A particle in a wavy disc with the harmonics 3 and 5

A hard wall follows (0.6ρ cos t, ρ sin t), with ρ = 1 + 0.1 cos 3t − 0.05 cos 5t. Bound the lowest eigenvalue λ of the continuum −∇² inside.

Bounds, including those on the sums u and v, are rounded outwards (lower ones down, upper ones up). Percentages come from the printed bounds.

The area is 0.60375π, so Faber–Krahn gives λ ≥ 9.578. In polar coordinates, these two sums solve −∇²ψ = k²ψ exactly, for k = 3.28 and 3.39:

u = J₀(3.28r) + 0.12 J₁(3.28r) cos θ − 0.69 J₂(3.28r) cos 2θ + 0.15 J₃(3.28r) cos 3θ + 0.07 J₄(3.28r) cos 4θ − 2.3 J₅(3.28r) cos 5θ
v = J₀(3.39r) + 0.13 J₁(3.39r) cos θ − 0.57 J₂(3.39r) cos 2θ + 0.14 J₃(3.39r) cos 3θ − 0.23 J₄(3.39r) cos 4θ − 1.7 J₅(3.39r) cos 5θ

Along the part of the wall that symmetry doesn't repeat, with each term rounded to four decimals and left out if that gives zero:

t | r, θ | u on the wall | v on the wall
0° | 0.630, 0.0° | 0.1858 + 0.0686 − 0.2535 + 0.0210 + 0.0027 − 0.0188 = 0.0058 | 0.1464 + 0.0734 − 0.2178 + 0.0212 − 0.0099 − 0.0162 = −0.0029
15° | 0.671, 24.1° | 0.1092 + 0.0609 − 0.1821 + 0.0075 − 0.0004 + 0.0128 = 0.0079 | 0.0685 + 0.0646 − 0.1558 + 0.0075 + 0.0013 + 0.0110 = −0.0029
30° | 0.752, 43.9° | −0.0322 + 0.0437 − 0.0117 − 0.0210 − 0.0049 + 0.0327 = 0.0066 | −0.0731 + 0.0454 − 0.0099 − 0.0210 + 0.0181 + 0.0280 = −0.0125
45° | 0.795, 59.0° | −0.1011 + 0.0289 + 0.1494 − 0.0355 − 0.0033 − 0.0231 = 0.0153 | −0.1410 + 0.0296 + 0.1259 − 0.0354 + 0.0121 − 0.0197 = −0.0285
60° | 0.802, 70.9° | −0.1110 + 0.0182 + 0.2507 − 0.0304 + 0.0014 − 0.0559 = 0.0730 | −0.1506 + 0.0185 + 0.2111 − 0.0303 − 0.0052 − 0.0478 = −0.0043
75° | 0.862, 80.9° | −0.1960 + 0.0076 + 0.3141 − 0.0192 + 0.0062 − 0.0550 = 0.0577 | −0.2324 + 0.0076 + 0.2620 − 0.0190 − 0.0225 − 0.0468 = −0.0511
90° | 1.000, 90.0° | −0.3398 + 0.3308 + 0.0120 = 0.0030 | −0.3625 + 0.2683 − 0.0432 = −0.1374
105° | 1.095, 99.1° | −0.3909 − 0.0019 + 0.2924 + 0.0275 + 0.0123 + 0.1461 = 0.0855 | −0.3998 − 0.0010 + 0.2308 + 0.0264 − 0.0438 + 0.1224 = −0.0650
120° | 1.031, 109.1° | −0.3610 − 0.0073 + 0.2556 + 0.0468 + 0.0031 + 0.1609 = 0.0981 | −0.3795 − 0.0059 + 0.2057 + 0.0455 − 0.0110 + 0.1354 = −0.0098
135° | 0.854, 121.0° | −0.1852 − 0.0253 + 0.1551 + 0.0409 − 0.0042 + 0.0314 = 0.0127 | −0.2222 − 0.0252 + 0.1296 + 0.0406 + 0.0152 + 0.0267 = −0.0353
150° | 0.690, 136.1° | 0.0757 − 0.0472 − 0.0108 + 0.0173 − 0.0037 − 0.0221 = 0.0092 | 0.0348 − 0.0499 − 0.0092 + 0.0174 + 0.0135 − 0.0190 = −0.0124
165° | 0.598, 155.9° | 0.2461 − 0.0634 − 0.1585 − 0.0056 − 0.0002 − 0.0075 = 0.0109 | 0.2081 − 0.0682 − 0.1366 − 0.0057 + 0.0009 − 0.0064 = −0.0079
180° | 0.570, 180.0° | 0.2995 − 0.0698 − 0.2227 − 0.0163 + 0.0019 + 0.0118 = 0.0044 | 0.2631 − 0.0754 − 0.1923 − 0.0166 − 0.0069 + 0.0102 = −0.0179

A fine grid with a bound on the second derivative proves u ≥ 0.0026 and v ≤ −0.0027 on the whole wall. As v(0) = 1, a nodal domain of v lies inside, so λ ≤ 3.39² = 11.4921. If u were negative somewhere inside, that nodal domain would have the level 3.28², and so by Faber–Krahn an area of at least 0.5375π. For r ≤ 0.3, |Jₘ(x)| ≤ (x/2)ᵐ/m! gives u ≥ J₀(0.984) − 0.147 > 0. The remaining area 0.51375π is too small. So u is positive, and by Barta λ ≥ 3.28² = 10.7584. Linear programs for the coefficients, which must leave a margin for the gaps in the grid, give:

highest order | lower | upper | gap/upper | time
0 | 4.8 | 17.9 | 73% | 0.2 s
1 | 5.3 | 16.1 | 67% | 0.3 s
2 | 9.8 | 12.3 | 20% | 0.3 s
4 | 10.1 | 12.0 | 16% | 0.4 s
7 | 10.83 | 11.41 | 5.1% | 0.6 s
11 | 11.03 | 11.22 | 1.7% | 0.8 s
17 | 11.082 | 11.163 | 0.73% | 1.3 s

The best lower bound, 11.082, beats Faber–Krahn by 16%.